TM gap above band 4 of a rectangular photonic crystal of round rods, with plane group p2mg

Light in the plane of an infinite crystal obeys −∇²E = (2πν)² εE, for the field perpendicular to the plane, where ν is 1 over the vacuum wavelength. The cell is spanned by perpendicular vectors of lengths 1 and 0.8. With centres in fractional coordinates, ε = 12 in discs of radius 0.06 centred at (1/4, 0.55) and (3/4, 0.45); ε = 12 in discs of radius 0.12 centred at (0, 0) and (1/2, 0); and ε = 1 elsewhere. Bound max ν₄(k) and min ν₅(k) over the Brillouin zone.

Bounds, including that on |k|, are rounded outwards (lower ones down, upper ones up). So are the percentages that bound gap/midgap, which come from the printed bounds on ν.

Wave vectors are listed in the reciprocal basis, so exp(2πi G·r) is periodic for integers G = (h, j), and |G|² = h² + 1.5625j². The discs fill f = 2×π×0.06²/0.8 ≈ 0.02827 and 2×π×0.12²/0.8 ≈ 0.1131 of the cell. So ε has mean 2.555 and Fourier coefficients 11 × Σ f F S, where F = 2J₁(x)/x at x = 2π|G| × radius, and S is the mean of exp(−2πi G·r) over the centres. These are the first few, with each entry calculated from unrounded values:

G | G² | x | F | S | coefficient
(1, 0) | 1 | 0.38, 0.75 | 0.982, 0.931 | 0, 0 | 0
(0, 1) | 1.5625 | 0.47, 0.94 | 0.972, 0.893 | −0.951, 1 | 0.823
(1, 1) | 2.5625 | 0.60, 1.21 | 0.955, 0.829 | 0.309, 0 | 0.092
(2, 0) | 4 | 0.75, 1.51 | 0.931, 0.741 | −1, 1 | 0.633
(2, 1) | 5.5625 | 0.89, 1.78 | 0.904, 0.654 | 0.951, 1 | 1.081
(0, 2) | 6.25 | 0.94, 1.88 | 0.893, 0.617 | 0.809, 1 | 0.992
(1, 2) | 7.25 | 1.02, 2.03 | 0.877, 0.566 | −0.588, 0 | −0.160

Write [g] for a function's matrix in the kept plane waves. Ritz's method, with [ε], gives upper bounds. By Cauchy–Schwarz, multiplication by a positive g is at least the operator that is [1/g]⁻¹ on those waves and 0 on the rest. Apply that to g = c − ε, with a constant c > 12. The omitted waves then decouple and see ε = c. So replacing [ε] by c − [1/g]⁻¹ gives lower bounds, so long as each omitted wave has |k + G|² ≥ cν².

Symmetry and time reversal leave 1/4 of the zone, a quadrilateral with corners Γ = (0, 0), X = (1/2, 0), Y = (0, 1/2) and S = (1/2, 1/2). There |k| ≤ 0.801, so c = (least omitted |G| − 0.801)²/0.94², rounded down, serves up to ν = 0.94. Where a coarse search puts the edges:

waves | next G² | c | ν₄ at Y | ν₅ at Y | time
15 | 6.25 | 3.26 | ≤ 0.778, no lower bound | ≤ 0.911, no lower bound | 5 ms
47 | 18.0625 | 13.4 | [0.559, 0.726] | [0.676, 0.819] | 11 ms
133 | 55.0625 | 49.5 | [0.696, 0.708] | [0.788, 0.800] | 51 ms
353 | 140.5625 | 138 | [0.7037, 0.7064] | [0.7954, 0.7977] | 0.4 s

With 353 waves, the symmetry points and corners have:

k | vacuum ν² | ν₄ | ν₅
Γ | 0, 1 (×2), 25/16 (×2) | [0.651, 0.654] | [0.837, 0.840]
X | 1/4 (×2), 29/16 (×4) | [0.650, 0.653] | [0.875, 0.878]
Y | 0.39 (×2), 1.39 (×4) | [0.703, 0.707] | [0.795, 0.798]
S | 0.64 (×4), 2.64 (×4) | [0.566, 0.569] | [0.871, 0.875]

The quadratic form is convex in k. So on a triangle, the top Ritz value in the centre's four lowest states is greatest at a corner, and bounds ν₄ from above. Five triangles give ν₄ ≤ 0.7386:

corners | its ν there
Γ, Y, (1/4, 1/4) | 0.6890, 0.7386, 0.6830
Γ, X, (1/4, 1/4) | 0.6947, 0.6862, 0.6730
(1/4, 1/4), Y, (1/4, 1/2) | 0.6727, 0.7334, 0.6705
(1/4, 1/4), (1/4, 1/2), S | 0.6903, 0.6643, 0.5826
(1/4, 1/4), X, S | 0.6747, 0.7150, 0.6104

For ν₅, take the lower-bound form, replace it by its tangent in k at the centre, and add a large penalty, of rank four, on its own four lowest states there. The least eigenvalue is then at most ν₅², and concave in k, so it's least at a corner. Five triangles give ν₅ ≥ 0.7730:

corners | its ν there
Γ, (0, 1/4), (1/4, 1/4) | 0.8144, 0.8232, 0.8182
Γ, X, S | 0.7893, 0.8478, 0.7812
(0, 1/4), Y, (1/4, 1/4) | 0.8213, 0.7730, 0.8260
(1/4, 1/4), Y, (1/4, 1/2) | 0.8231, 0.7781, 0.8103
(1/4, 1/4), (1/4, 1/2), S | 0.8146, 0.8143, 0.8611

Now bisect the worst cell repeatedly, each half keeping its parent's bound if that is better.

triangles | max ν₄ ≤ | min ν₅ ≥ | gap/midgap ≥ | time
2 + 2 | 0.7409 | 0.7634 | 2.9% | 0.2 s
5 + 5 | 0.7386 | 0.7730 | 4.5% | 0.6 s
20 + 20 | 0.7070 | 0.7952 | 11.7% | 2.6 s
80 + 80 | 0.7064 | 0.7954 | 11.8% | 11 s

So 0.7064 < ν < 0.7954 has no TM mode. Conversely ν₄ ≥ 0.7037 at Y and ν₅ ≤ 0.7977 there too, which encloses both edges and limits the ratio to 12.6%. Before rounding, the cutoff's uncertainty in those two levels makes up nearly all of the enclosures' combined width. Those two Ritz states hold 78% and 73% of their electric energy where ε = 12.

TE modes fill this gap: band 3 runs from below 0.701 at S to above 0.897 at X.

With 147 waves and other sizes:

radius | max ν₄ | min ν₅
0.045, 0.105 | [0.801, 0.830] | [0.873, 0.891]
0.055, 0.115 | [0.724, 0.744] | [0.811, 0.829]
0.065, 0.125 | [0.661, 0.676] | [0.756, 0.772]
0.075, 0.135 | [0.609, 0.622] | [0.706, 0.720]

Raising ε anywhere lowers every frequency, so 0.744 < ν < 0.756 stays free of TM modes even if each radius errs independently by up to 0.005.